The saturation field of the spin-(½, 3/2) Ising–Heisenberg bond-alternating chain with single-ion anisotropy

Each cell n ∈ ℤ has spins aₙ and bₙ of lengths ½ and 3/2 (ħ = 1), and

H = H₀ − h Sᶻ_total, with H₀ = Σₙ [−aᶻₙbᶻₙ + 1.5 bₙ·aₙ₊₁ + 0.25 (bᶻₙ)²].

Bracket h_sat, the least h at which the polarized state is a ground state.

Bounds and percentage ranges are rounded outwards (lower ends down, upper ends up), but values after ≈ are rounded to the nearest. Excesses come from the printed numbers.

The polarized state has ⟨H₀⟩ = −3/4 + 1.5 × 3/4 + 0.25 × 9/4 = 0.9375 per cell. A magnon (one spin lowered by a step) of momentum k costs an eigenvalue of h + T, where the Hermitian matrix T has

T_aa = −0.75, T_bb = −0.75, T_ab = 0.75√3 e^(−ik).

At every k, det(h + T) = h² − 1.5h − 1.125. The largest root in h is the same at every k (a flat band). Below it a magnon lowers the energy, so h_sat ≥ h₁ = (3 + 3√3)/4 ≈ 2.04904.

For each spin let ν = s − Sᶻ and β = S⁺/√(2s). Then, summing the quadratic form over sites, H = const + β†(h + T)β + V, with

V = Σₙ [−ν(aₙ)ν(bₙ) + 1.5 ν(bₙ)ν(aₙ₊₁) + h ν(bₙ)(ν(bₙ) − 1)/3].

Magnons attract through ν(aₙ)ν(bₙ), so h₁ might not suffice.

N magnons that change H₀ by E prove h_sat ≥ −E/N. A site named twice is lowered twice. On Bloch sums of the magnon pairs a₁b₁, a₁a₂, b₁b₂ and b₁a₃ with momentum 0, H₀ changes by [[−2.5, 0.75√3, 0.75√3, 0], [0.75√3, −1.5, 0, 0.75√3], [0.75√3, 0, −1.5, 0.75√3], [0, 0.75√3, 0.75√3, −1.5]], with lowest level at most −4.4172, so h_sat ≥ 2.2086, above h₁. Each row below limits the span from the first magnon to the last, in sites ordered a₁, b₁, a₂, …, which cramps the larger N.

N | greatest span | states | momentum | mean span | h_sat ≥ | above h₁?
2 | 48 | 97 | 0 | 1.8 | 2.20862 | yes
3 | 24 | 601 | 0 | 3.8 | 2.23926 | yes
4 | 12 | 668 | 0 | 5.8 | 2.25773 | yes
5 | 8 | 496 | 0 | 7.4 | 2.16136 | yes
6 | 6 | 269 | 0 | 5.3 | 1.71570 | no

The four magnons favour a₁b₁a₃b₃ (12%), a₁b₁b₂b₃ (7.9%) and a₁a₂a₃b₃ (7.9%), with the rest spread over other configurations. A matrix-product state of bond dimension 16 has ⟨H₀⟩ ≤ −1.373594 and ⟨Sᶻ⟩ ≥ 0.999999 per cell, which gives h_sat ≥ (0.9375 + 1.373594)/(2 − 0.999999) ≥ 2.31109.

From above, H is the sum of the translates of

K = −aᶻ₂bᶻ₂ + (3/2) b₁·a₂ + (1/8) [(bᶻ₁)² + (bᶻ₂)²] − h[aᶻ₂ + (1/2) (bᶻ₁ + bᶻ₂)],

whose polarized state lies below all its states with 1, 2, 3 and 4 magnons beyond h ≈ 3.316, 2.417, 1.777 and 1.285 respectively (no larger number needs more than the highest of these), so h_sat ≤ 3.316. Longer runs of sites, and added terms that cancel between translates, give these upper bounds:

best cluster tried of each length | equal shares | best terms added | excess over 2.31109 | time
b₁a₂b₂ | 3.316 | 2.323 | 0.52% | 0.05 s
b₁…a₃ | 2.890 | 2.323 | 0.52% | 0.09 s
b₁…b₃ | 2.838 | 2.3123 | 0.052% | 0.2 s
b₁…a₄ | 2.942 | 2.3123 | 0.052% | 0.4 s
a₁…a₄ | 3.75001 | 2.31124 | 0.0065% | 3 s

So 2.31109 ≤ h_sat ≤ 2.31124, which exceeds h₁ by 12.7 to 12.8%. The lower bound comes from the matrix-product state, and the upper from the row a₁…a₄, by separate certificates that are not printed.

With coupling g on (bᶻₙ)², and 2, 3 and 4 magnons kept within spans of only 32, 16 and 10 sites, which can understate or hide their binding:

g | h₁ | reached at | from 2 to 4 magnons | best upper bound on b₁…a₄
0.125 | (5 + √109)/8 ≈ 1.9300 | every k | 2.1371 (N = 4) | 2.1914
0.375 | (7 + √109)/8 ≈ 2.1800 | every k | 2.3871 (N = 4) | 2.4414
0.5 | (2 + √7)/2 ≈ 2.3229 | every k | 2.5254 (N = 4) | 2.5789
0.75 | (5 + √31)/4 ≈ 2.6419 | every k | 2.8281 (N = 4) | 2.8783
1 | 3 | every k | 3.1635 (N = 4) | 3.2090